A moment bootstrap for the infinite-U Hubbard model on the zigzag ladder at n = 4/5

Spin-½ electrons move on an infinite one-dimensional lattice, and the operators c are projected so that no site is doubly occupied. The bonds are of two types:
  α (first neighbours): j–(j+1), with t = 1
  β (second neighbours): j–(j+2), with t = 0.8
Each site has four bonds.

  H = −Σ_bonds t T_ij,

with T_ij = Σ_σ (c†_iσ c_jσ + h.c.) and n_i = n_i↑ + n_i↓. There are n = 4/5 electrons per site, and e is the ground-state energy per site. Which families of operators raise the lower bound on e most?

Bounds on e are rounded outwards (lower ones down, upper ones up), and a tiny safety margin can shift even round values. Gaps and percentages come from the rounded bounds.

For any operators O_a, the matrix ⟨O_a† O_b⟩ is positive semidefinite. The expectation values (moments) of a ground state averaged over the symmetries of H obey this. So the least energy of all symmetric moments that do, and that have the given density, is a lower bound, which a sum of squares certifies. The equation of motion
  [c_2↑, H] = −0.8 [c_0↑ + c_4↑] − [c_1↑ + c_3↑] + 0.4 n_2 [c_0↑ + c_4↑] − 0.8(S_2·σ [c_0 + c_4])↑ + 0.5 n_2 [c_1↑ + c_3↑] − (S_2·σ [c_1 + c_3])↑
suggests which O to try, with S_i the spin at i and σ the Pauli matrices.

Positive density matrices on single bonds, kept throughout, give e ≥ −0.7201. At that optimum the amplitudes g = ⟨c†_i↑ c_j↑⟩ around a site have Σg² = 4 × 0.100² ≈ 0.040, within Pauli's limit ⟨n↑⟩(1 − ⟨n↑⟩) = 0.400 × 0.600 ≈ 0.240. Operators are taken from windows: those of radius 0 to 3, counted in bonds, around the sites 0 2 hold 2, 7, 11 and 15 sites. Taking as O every c_i and c†_i in the largest window gives −0.6669. That optimum has Σg² = 2 × 0.087² + 2 × 0.100² ≈ 0.035. The site is empty, spin up or spin down with probabilities 0.200, 0.400 and 0.400, and Cauchy–Schwarz limits Σg² to 0.200 × 0.400 ≈ 0.080. With windows of radius 0, 1, 2 and 3 this bound is −0.7201, −0.6825, −0.6751 and −0.6669.

Upper bounds come from trial states. Uncorrelated sites, filled at random, have energy 0. A Fermi sea with one fixed spin direction on each site (a net spin of 0.40 per site) gives e ≤ −0.3639. Matrix-product states of bond dimension 16, 40 and 100 give e ≤ −0.5293, −0.5324 and −0.5332. A gap is the distance from a lower bound to −0.5332, relative to the energy 0.5332 gained over the uncorrelated sites.

Each round now tries every remaining family and keeps the best. One-site operators fill the window of radius 2, and the others that of radius 1, which has 11 bonds. Here a pair i, j is a bond; a triple i, j, k is any three connected sites; l is two bonds from i; ñ_i = n_i − 2/3. Adjoints and all spin components are included. The 5-site ρ is the density matrix of the sites 0 1 2 3 4. A ground state also has ⟨[H, O]⟩ = 0, which is tried for number-conserving O of low degree whose equation needs no new moments. Trials above a size limit were skipped. Each entry is the rise of the rounded lower bound, in percent of the distance 0.1337 from −0.6669 to the upper bound, and 0 stands for anything under 0.05.
family | new moments at first | round 1 | round 2 | round 3 | round 4
{n_i, S_i, c†_i c_j} | 86 | 20.0 | 6.0 | 3.6 | 0
c_i c_j | 28 | 0.2 | 9.0 | 0 | 0.1
ñ_i c_j | 69 | 22.6 | 10.3 | 3.4 | 1.0
S_i c_j | 105 | 55.0 | kept | kept | kept
S_i S_j | 33 | 0 | 0 | 0 | 0
c†_i c_j c_k | 585 | 38.7 | 15.0 | 8.5 | kept
c_i c_j c_k | 223 | 0 | 0 | 0.1 | 0.3
c_i c_l | 20 | 0 | 0 | 0 | 0
S_i c_l | 78 | 22.6 | 13.5 | 3.9 | not tried
5-site ρ | 281 | 43.0 | 15.2 | kept | kept
⟨[H, O]⟩ = 0 | 0 | no equations | no equations | 0.1 | 0
Once S_i c_j is in, the gain from c_i c_j grows from 0.2% to 9.0%.

In the ladder each row adds to those above it. The last columns are some uncertified means at one optimum. Sums and limits use their unrounded values.
added | moments | largest matrix | seconds for this solve alone | lower bound | gap | T_ij on α | T_ij on β | S_i·S_j on α | S_i·S_j on β | Σg² | its Cauchy–Schwarz limit
bonds only | 7 | 2 | <0.1 | −0.7201 | 35% | 0.400 | 0.400 | −0.217 | −0.219 | 0.040 | 0.080
c_i | 19 | 15 | <0.1 | −0.6669 | 25% | 0.347 | 0.400 | −0.206 | −0.201 | 0.035 | 0.080
S_i c_j | 124 | 37 | <0.1 | −0.5933 | 11% | 0.331 | 0.328 | −0.153 | −0.064 | 0.027 | 0.080
5-site ρ | 364 | 37 | 0.4 | −0.5730 | 7.5% | 0.324 | 0.311 | −0.185 | −0.084 | 0.025 | 0.080
c†_i c_j c_k | 996 | 133 | 5 | −0.5616 | 5.3% | 0.332 | 0.288 | −0.240 | −0.042 | 0.024 | 0.080
ñ_i c_j | 1187 | 155 | 7 | −0.5603 | 5.1% | 0.332 | 0.285 | −0.245 | −0.036 | 0.024 | 0.080
all the others at once | 1370 | 169 | 8 | −0.5580 | 4.7% | 0.332 | 0.283 | −0.248 | −0.026 | 0.024 | 0.080

From the bound −0.5603 after round 4, leaving out S_i c_j costs 0.0099; c_i costs 0.0094; c†_i c_j c_k costs 0.0082; 5-site ρ costs 0.0025; ñ_i c_j costs 0.0013.

The gap 0.0248 of the best bound splits among the terms of H by the difference of their uncertified means:
term | coefficient per site | mean in the bound | in the best trial state | part of the gap
T_ij on α bonds | −1 | 0.3318 | 0.3340 | −0.002
T_ij on β bonds | −0.8 | 0.2827 | 0.2491 | 0.027

Result: −0.5580 ≤ e ≤ −0.5332, a gap of 4.7%. The best mean-field energy found, −0.3639, is too high by 0.1693 to 0.1941.